Building a superpotential for a sum of inverse powers, one function at a time

In the continuum in three dimensions, H = −∇² + V(r) (ħ = 1, mass ½), with V(r) = −4/r + 2/r^(3/2). Bound the lowest level E with ℓ = 0 and with ℓ = 1 by factorizing H. Errors are relative to the binding energy.

Bounds are rounded outwards (lower ones down, upper ones up). Errors come from the printed numbers, unless stated otherwise.

For ℓ = 0 and any φ(r), let A = d/dr − 1/r + φ. On reduced radial functions H = A†A + L, where L = V + φ′ + 2φ/r − φ², so E ≥ inf L (Barta), as A†A ≥ 0. If the solution of Au = 0 has a finite norm and energy, it gives the upper bound ⟨L⟩. Maximizing inf L is a convex problem. Of 27 candidate terms, each step adds the one that does best and can be rounded and proved in interval arithmetic, with near ties going to the shorter formula. A few of the others, picked by rank, are compared with it, using unrounded and uncertified optima. The tables give each step's bounds, L at a few radii, and the time to round and prove the lower bound. Errors are measured from the middle of the node count's interval.

1. Alone, r/√(1 + r²) leaves an error of 9.1%. Using r/(4 + r²) instead would make it 1.5 times as large, and using r e^(−0.5r) instead would make it 1.5 times as large. With φ = 0.75r/√(1 + r²), L = 2/r^(3/2) − 4/r + 2.25/√(1 + r²) − 0.5625r²/(1 + r²) − 0.75r²/(1 + r²)^(3/2) ≥ −1.011, tightest at r ≈ 1.7. Here u = r exp(−0.75√(1 + r²)).
2. Adding e^(−0.5r) removes 66% of the error. That gain would be 98% as large with 1/(2 + r), 83% with r/√(4 + r²) and 56% with 1/r^(3/4). With φ = 0.83r/√(1 + r²) − 0.22e^(−0.5r), L = 2/r^(3/2) − 4/r + 2.49/√(1 + r²) − 0.44e^(−0.5r)/r + 0.11e^(−0.5r) − 0.6889r²/(1 + r²) + 0.3652r e^(−0.5r)/√(1 + r²) − 0.83r²/(1 + r²)^(3/2) − 0.0484e^(−r) ≥ −0.956, tightest at r ≈ 2.3. Here u = r exp(−0.83√(1 + r²) − 0.44e^(−0.5r)).
3. Adding r e^(−2r) removes 31% of the error. That gain would be 88% as large with r e^(−r²), 16% with 1/r^(3/4) and 3.3% with 1/(1 + r). With φ = 0.864r/√(1 + r²) − 0.35e^(−0.5r) + 0.36r e^(−2r), φ′ = 0.864/(1 + r²)^(3/2) + 0.175e^(−0.5r) + 0.36(1 − 2r)e^(−2r) and L ≥ −0.947, tightest at r ≈ 1.6 and 4.0.

A validated node count gives −0.92706 < E < −0.92705.
step | lower | error | upper | error | L(0.4) | L(1.1) | L(2.1) | L(3.4) | L(6) | time
1 | −1.011 | 9.1% | −0.909 | 1.9% | −0.179 | −0.973 | −1.002 | −0.935 | −0.828 | 10 ms
2 | −0.956 | 3.1% | −0.9203 | 0.73% | −0.716 | −0.938 | −0.955 | −0.946 | −0.905 | 30 ms
3 | −0.947 | 2.2% | −0.9215 | 0.60% | −0.742 | −0.943 | −0.945 | −0.945 | −0.937 | 80 ms

Refitting without one term multiplies the final unrounded error by 12 (r/√(1 + r²)), 2.3 (e^(−0.5r)) and 1.5 (r e^(−2r)). At step 3 the dual optimum (uncertified), the lowest-energy distribution that these terms can't rule out, puts probabilities 0.148, 0.530 and 0.322 at r ≈ 0.685, 1.68 and 3.99. Its ⟨r⟩ ≈ 2.28 and ⟨V⟩ ≈ −1.36 compare with the true 2.24 and −1.32.

For ℓ = 1, L = V + φ′ + 4φ/r − φ².

1. Alone, r/√(1 + r²) leaves an error of 3.8%. Using a constant instead would make it 1.7 times as large, and using 1/(10 + r) instead would make it 4.3 times as large. With φ = 0.6r/√(1 + r²), L = 2/r^(3/2) − 4/r + 3/√(1 + r²) − 0.36r²/(1 + r²) − 0.6r²/(1 + r²)^(3/2) ≥ −0.499, tightest at r ≈ 3.7. Here u = r² exp(−0.6√(1 + r²)).
2. Adding r/√(25 + r²) removes 93% of the error. That gain would be 97% as large with r e^(−0.1r). With φ = 0.475r/√(1 + r²) + 0.1783r/√(25 + r²), L = 2/r^(3/2) − 4/r + 2.375/√(1 + r²) + 0.8915/√(25 + r²) − 0.225625r²/(1 + r²) − 0.169385r²/√(25 + 26r² + r⁴) − 0.03179089r²/(25 + r²) − 0.475r²/(1 + r²)^(3/2) − 0.1783r²/(25 + r²)^(3/2) ≥ −0.4822, tightest at r ≈ 2.6 and 6.5. Here u = r² exp(−0.1783√(25 + r²) − 0.475√(1 + r²)).
3. Adding r/(1 + r²) removes 64% of the error. That gain would be 99% as large with e^(−r). With φ = 0.51r/√(1 + r²) + 0.1429r/√(25 + r²) − 0.0566r/(1 + r²), φ′ = 0.51/(1 + r²)^(3/2) + 3.5725/(25 + r²)^(3/2) + 0.0566(1 + r)(r − 1)/(1 + r²)² and L ≥ −0.4814, tightest at r ≈ 1.1, 2.4 and 5.5.

A validated node count gives −0.48094709 < E < −0.48094708.
step | lower | error | upper | error | L(1) | L(2.5) | L(4.1) | L(6.1) | L(10) | time
1 | −0.499 | 3.8% | −0.48013 | 0.17% | −0.271 | −0.482 | −0.498 | −0.483 | −0.454 | 20 ms
2 | −0.4822 | 0.26% | −0.480927 | 0.0042% | −0.4526 | −0.4822 | −0.4815 | −0.4821 | −0.4798 | 60 ms
3 | −0.4814 | 0.094% | −0.4809398 | 0.0015% | −0.48119 | −0.48138 | −0.48119 | −0.48132 | −0.47777 | 90 ms

At step 3 the dual optimum (uncertified), the lowest-energy distribution that these terms can't rule out, puts probabilities 0.024, 0.359 and 0.617 at r ≈ 1.07, 2.51 and 5.35. Its ⟨r⟩ ≈ 4.23 and ⟨V⟩ ≈ −0.799 compare with the true 4.31 and −0.799.

These factorizations alone put the excitation energy between 0.440 and 0.467.